Bottom of the lowest band, from local energies, in a tetragonal lattice with space group P4₂/mbc

A particle in the infinite continuum has H = −∇² + V, where

V = 1.5 C₁ + 0.8 C₂
C₁ = cos 2x cos z − cos 2y cos z
C₂ = sin 2x sin y − sin x sin 2y

The coordinates are the phases bᵢ·r of the cell's reciprocal basis, so ∇² = ∂x² + ∂y² + 0.25∂z², with energies in units of ħ²b₁²/2m. Reciprocal vectors G = (h, j, l) have integer entries, and |G|² = h² + j² + 0.25l². Bound the least energy E₀, which is measured from V's mean.

Bounds are rounded outwards (lower ones down, upper ones up). Percentages come from the printed numbers.

Term by term V ≥ −(1.5×2 + 0.8×2) = −4.6, and subdividing the cell proves V ≥ v = −3.22. To improve on E₀ ≥ −3.22, write H = (∇ + ∇S)†·(∇ + ∇S) + ε, with S real and periodic. Here ε = V + ∇²S − |∇S|² is the local energy of exp(−S). The first term is nonnegative and annihilates exp(−S), so min ε ≤ E₀ ≤ max ε (Barta).

Build S from C₁ and C₂. Each symmetrized wave C below has −∇²C = tC, so its coefficient in ∇Cᵢ·∇Cⱼ is that in CᵢCⱼ times (tᵢ + tⱼ − t)/2.

wave | t | size at most
C₁ | 4.25 | 2
C₂ | 5 | 2
C₃ = cos 2z | 1 | 1
C₄ = cos x cos y | 2 | 1
C₅ = cos 2x + cos 2y | 4 | 2
C₆ = sin 2x sin y cos z + sin x sin 2y cos z | 5.25 | 2
C₇ = cos 2x cos 2y | 8 | 1
C₈ = cos 2x cos 2y cos 2z | 9 | 1
C₉ = cos 3x cos y + cos x cos 3y | 10 | 2
C₁₀ = sin 3x sin 2y cos z + sin 2x sin 3y cos z | 13.25 | 2
C₁₁ = cos 4x + cos 4y | 16 | 2
C₁₂ = cos 4x cos 2z + cos 4y cos 2z | 17 | 2
C₁₃ = sin 4x sin y cos z + sin x sin 4y cos z | 17.25 | 2
C₁₄ = cos 3x cos 3y | 18 | 1
C₁₅ = cos 4x cos 2y + cos 2x cos 4y | 20 | 2

C₁² = 1/2 + (1/2) C₃ − C₇ − C₈ + (1/4) C₁₁ + (1/4) C₁₂, so |∇C₁|² = 17/8 + (15/8) C₃ − (1/4) C₇ + (1/4) C₈ − (15/16) C₁₁ − (17/16) C₁₂
C₁C₂ = (1/2) C₆ − (1/2) C₁₀ + (1/2) C₁₃, so ∇C₁·∇C₂ = C₆ + C₁₀ − 2 C₁₃
C₂² = 1/2 − (1/2) C₄ − (1/4) C₅ + (1/2) C₉ − (1/4) C₁₁ − (1/2) C₁₄ + (1/4) C₁₅, so |∇C₂|² = 5/2 − 2 C₄ − (3/4) C₅ + (3/4) C₁₁ + 2 C₁₄ − (5/4) C₁₅

For S = s₁C₁ + s₂C₂, ε has mean −2.125 s₁² − 2.5 s₂², and its terms include C₁ times 1.5 − 4.25 s₁ and C₂ times 0.8 − 5 s₂.

The coefficients 6/17 and 0.16 would make ∇²S cancel V. Tuned for a term-by-term estimate, S = 0.35 C₁ + 0.16 C₂ gives
ε = −0.3243125 + 0.0125 C₁ − 0.2296875 C₃ + 0.0512 C₄ + 0.0192 C₅ − 0.112 C₆ + 0.030625 C₇ − 0.030625 C₈ − 0.112 C₁₀ + 0.09564375 C₁₁ + 0.13015625 C₁₂ + 0.224 C₁₃ − 0.0512 C₁₄ + 0.032 C₁₅.
The waves add up to at most 1.8684 in size, so E₀ ≥ −2.193.

Tuned for the true minimum, S = 0.26 C₁ + 0.13 C₂ gives
ε = −0.1859 + 0.395 C₁ + 0.15 C₂ − 0.12675 C₃ + 0.0338 C₄ + 0.012675 C₅ − 0.0676 C₆ + 0.0169 C₇ − 0.0169 C₈ − 0.0676 C₁₀ + 0.0507 C₁₁ + 0.071825 C₁₂ + 0.1352 C₁₃ − 0.0338 C₁₄ + 0.021125 C₁₅.
At (0, π/2, π), ε ≈ −0.858, and subdivision proves −0.996 ≤ ε ≤ 0.82 everywhere.

Since min ε is concave in S, it can be maximized numerically, and then proved by subdivision. The listed waves join S in order of their terms' sizes in the last ε above. The shortfall is measured from the upper end of −0.3543 ≤ E₀ ≤ −0.3542, which Ritz's method and a Schur complement give in 510 fully symmetric functions (the ground state is positive, so it has that symmetry).

waves in S | rounded coefficients of C₁, C₂ | E₀ ≥ | relative shortfall | time
C₁ and C₂ | 0.26, 0.13 | −0.996 | 181% | 94 ms
+ C₁₂, C₁₃ | 0.33, 0.13 | −0.720 | 103% | 0.5 s
+ C₃, C₆, C₁₀ | 0.33, 0.15 | −0.537 | 52% | 4.5 s
+ C₄, C₅, C₇, C₈, C₉, C₁₁, C₁₄, C₁₅ | 0.33, 0.15 | −0.460 | 30% | 0.8 s
+ 15 more from the previous row's ε | 0.35, 0.16 | −0.385 | 8.7% | 1.7 s

Add one wave to C₁ and C₂ and optimize again, for six of the 13 others. C₃ with a rounded coefficient of −0.25 gives E₀ ≥ −0.778 (removing 34% of the shortfall), C₆ with −0.012 gives −0.909 (14%), C₁₀ with −0.0073 gives −0.970 (4.1%), C₁₁ with 0.0084 gives −0.886 (17%), C₁₂ with 0.0076 gives −0.886 (17%) and C₁₃ with 0.0050 gives −0.971 (3.9%).

Second-order perturbation theory gives −1.5²×(1/2)/4.25 − 0.8²×(1/2)/5 ≈ −0.3287, which is provably too high, by about 7.2% of |E₀|.